Testing second-order perturbation theory for a quadratic-plus-quartic potential in three dimensions

(a) A particle in three dimensions has H = −∇² + V with V = r⁴/2 + 6r²/5 (ħ²/2m = 1). E₀ is its lowest energy with angular momentum ℓ = 1. Let C be the energy through second order in P = r⁴/2 + r²/5. First order is too high and the second-order term is negative, which suggests E₀ ≥ C. Prove or refute this.
(b) As in (a), with V = r⁴/2 + 5r²/3 and P = r⁴/2 + 2r²/3.

Bounds are rounded outwards (lower ones down, upper ones up), and in the proof C is rounded towards E₀. Gaps and percentages come from the rounded numbers as printed.

(a) Writing ψ = rYf(r), with Y a spherical harmonic, makes f a radial function in 5 dimensions, with ∇²f = f″ + 4f′/r and weight r⁴.

Without P the state is φ = e^(−r²/2), at energy 5. Averaging over the normalized φ², ⟨rⁿ⁺²⟩/⟨rⁿ⟩ = (n + 5)/2, so ⟨r²⟩ = 5/2, ⟨r⁴⟩ = 35/4, ⟨r⁶⟩ = 315/8 and ⟨r⁸⟩ = 3465/16. Then the first order is ⟨r⁴/2 + r²/5⟩ = 35/8 + 1/2 = 39/8. The correction gφ solves −∇²g + 2rg′ = −r⁴/2 − r²/5 + 39/8, and matching powers gives g = −r⁴/16 − 39r²/80. The second order is
  ⟨g(P − 39/8)⟩ = ⟨−r⁸/32 − 41r⁶/160 + 663r⁴/3200 + 1521r²/640⟩ = −3465/512 − 2583/256 + 4641/2560 + 1521/256 = −2913/320
so C = 5 + 39/8 − 2913/320 = 247/320 < 0.772.

For real W(r), integrating ‖f′ + Wf‖² by parts gives H = A†A + U, with A = d/dr + W and U = V + div W − W², where div W = W′ + 4W/r (it is enough to treat f that vanish near r = 0). As A†A ≥ 0, E₀ ≥ inf U, and a number lies under U if the difference can be written with no negative term. With W = ar, U = r⁴/2 + (6/5 − a²)r² + 5a, and inf U is largest near a = 1.65. For W = 3r/2,
  div W = 15/2 and W² = 9r²/4
  U = r⁴/2 − 21r²/20 + 15/2
  U − 55/8 = r⁴/2 − 21r²/20 + 5/8 = (1/2)(r² − 21/20)² + 59/800 ≥ 0
so E₀ ≥ 55/8 = 6.875. That exceeds C, so the claim is true here.

Upper bound. The mean energy of any trial state is at least E₀. The state f = e^(−ar²/2) has ⟨rⁿ⁺²⟩/⟨rⁿ⟩ = (n + 5)/(2a), and kinetic energy 5a/2. So ⟨H⟩ = 5a/2 + 35/(8a²) + 3/a, which has a minimum near a = 1.78, and a = 7/4 gives E₀ ≤ 35/8 + 10/7 + 12/7 = 421/56 < 7.518.

A more flexible state does better. Take f = (1 + r²/2)φ with φ = e^(−9r²/8), so that f′/φ = −9r³/8 − 5r/4. Averaging over the normalized φ², ⟨rⁿ⁺²⟩/⟨rⁿ⟩ = 2(n + 5)/9, so ⟨r²⟩ = 10/9, ⟨r⁴⟩ = 140/81, ⟨r⁶⟩ = 280/81 and ⟨r⁸⟩ = 6160/729. Then
  norm = ⟨r⁴/4 + r² + 1⟩ = 35/81 + 10/9 + 1 = 206/81
  kinetic = ⟨81r⁶/64 + 45r⁴/16 + 25r²/16⟩ = 35/8 + 175/36 + 125/72 = 395/36
  potential = ⟨r⁸/8 + 4r⁶/5 + 17r⁴/10 + 6r²/5⟩ = 770/729 + 224/81 + 238/81 + 4/3 = 5900/729
and E₀ ≤ (395/36 + 5900/729)/(206/81) = 55595/7416 < 7.497.

So 6.875 ≤ E₀ ≤ 7.497, a gap of 8.3% of the height above the bottom of the well. Numerically (uncertified) E₀ ≈ 7.4910. On the same scale the lower bound misses it by 8.2%, and the upper bounds 7.518 and 7.497 by 0.36% and 0.080%. C ≈ 0.7719 lies below the numerical E₀ by 90% of that scale.

(b) Without P the state is φ = e^(−r²/2), at energy 5. Averaging over the normalized φ², ⟨rⁿ⁺²⟩/⟨rⁿ⟩ = (n + 5)/2, so ⟨r²⟩ = 5/2, ⟨r⁴⟩ = 35/4, ⟨r⁶⟩ = 315/8 and ⟨r⁸⟩ = 3465/16. Then the first order is ⟨r⁴/2 + 2r²/3⟩ = 35/8 + 5/3 = 145/24. The correction gφ solves −∇²g + 2rg′ = −r⁴/2 − 2r²/3 + 145/24, and matching powers gives g = −r⁴/16 − 29r²/48. The second order is
  ⟨g(P − 145/24)⟩ = ⟨−r⁸/32 − 11r⁶/32 − 29r⁴/1152 + 4205r²/1152⟩ = −3465/512 − 3465/256 − 1015/4608 + 21025/2304 = −6565/576
so C = 5 + 145/24 − 6565/576 = −205/576 < −0.35.

With W = ar, U = r⁴/2 + (5/3 − a²)r² + 5a, and inf U is largest near a = 1.76. For W = 5r/3,
  div W = 25/3 and W² = 25r²/9
  U = r⁴/2 − 10r²/9 + 25/3
  U − 625/81 = r⁴/2 − 10r²/9 + 50/81 = (1/2)(r² − 10/9)² ≥ 0
so E₀ ≥ 625/81 > 7.71. That exceeds C, so the claim is true here.

Upper bound. The state f = e^(−ar²/2) has ⟨rⁿ⁺²⟩/⟨rⁿ⟩ = (n + 5)/(2a), and kinetic energy 5a/2. So ⟨H⟩ = 5a/2 + 35/(8a²) + 25/(6a), which has a minimum near a = 1.88, and a = 11/6 gives E₀ ≤ 55/12 + 315/242 + 25/11 = 11845/1452 < 8.16.

A more flexible state does better. Take f = (1 + 5r²/8)φ with φ = e^(−5r²/4), so that f′/φ = −25r³/16 − 5r/4. Averaging over the normalized φ², ⟨rⁿ⁺²⟩/⟨rⁿ⟩ = (n + 5)/5, so ⟨r²⟩ = 1, ⟨r⁴⟩ = 7/5, ⟨r⁶⟩ = 63/25 and ⟨r⁸⟩ = 693/125. Then
  norm = ⟨25r⁴/64 + 5r²/4 + 1⟩ = 35/64 + 5/4 + 1 = 179/64
  kinetic = ⟨625r⁶/256 + 125r⁴/32 + 25r²/16⟩ = 1575/256 + 175/32 + 25/16 = 3375/256
  potential = ⟨25r⁸/128 + 245r⁶/192 + 31r⁴/12 + 5r²/3⟩ = 693/640 + 1029/320 + 217/60 + 5/3 = 18397/1920
and E₀ ≤ (3375/256 + 18397/1920)/(179/64) = 87419/10740 < 8.14.

So 7.71 ≤ E₀ ≤ 8.14, a gap of 5.3% of the height above the bottom of the well. Numerically (uncertified) E₀ ≈ 8.135. On the same scale the lower bound misses it by 5.2%, and the upper bounds 8.16 and 8.14 by 0.31% and 0.061%. C ≈ −0.356 lies below the numerical E₀ by 104% of that scale.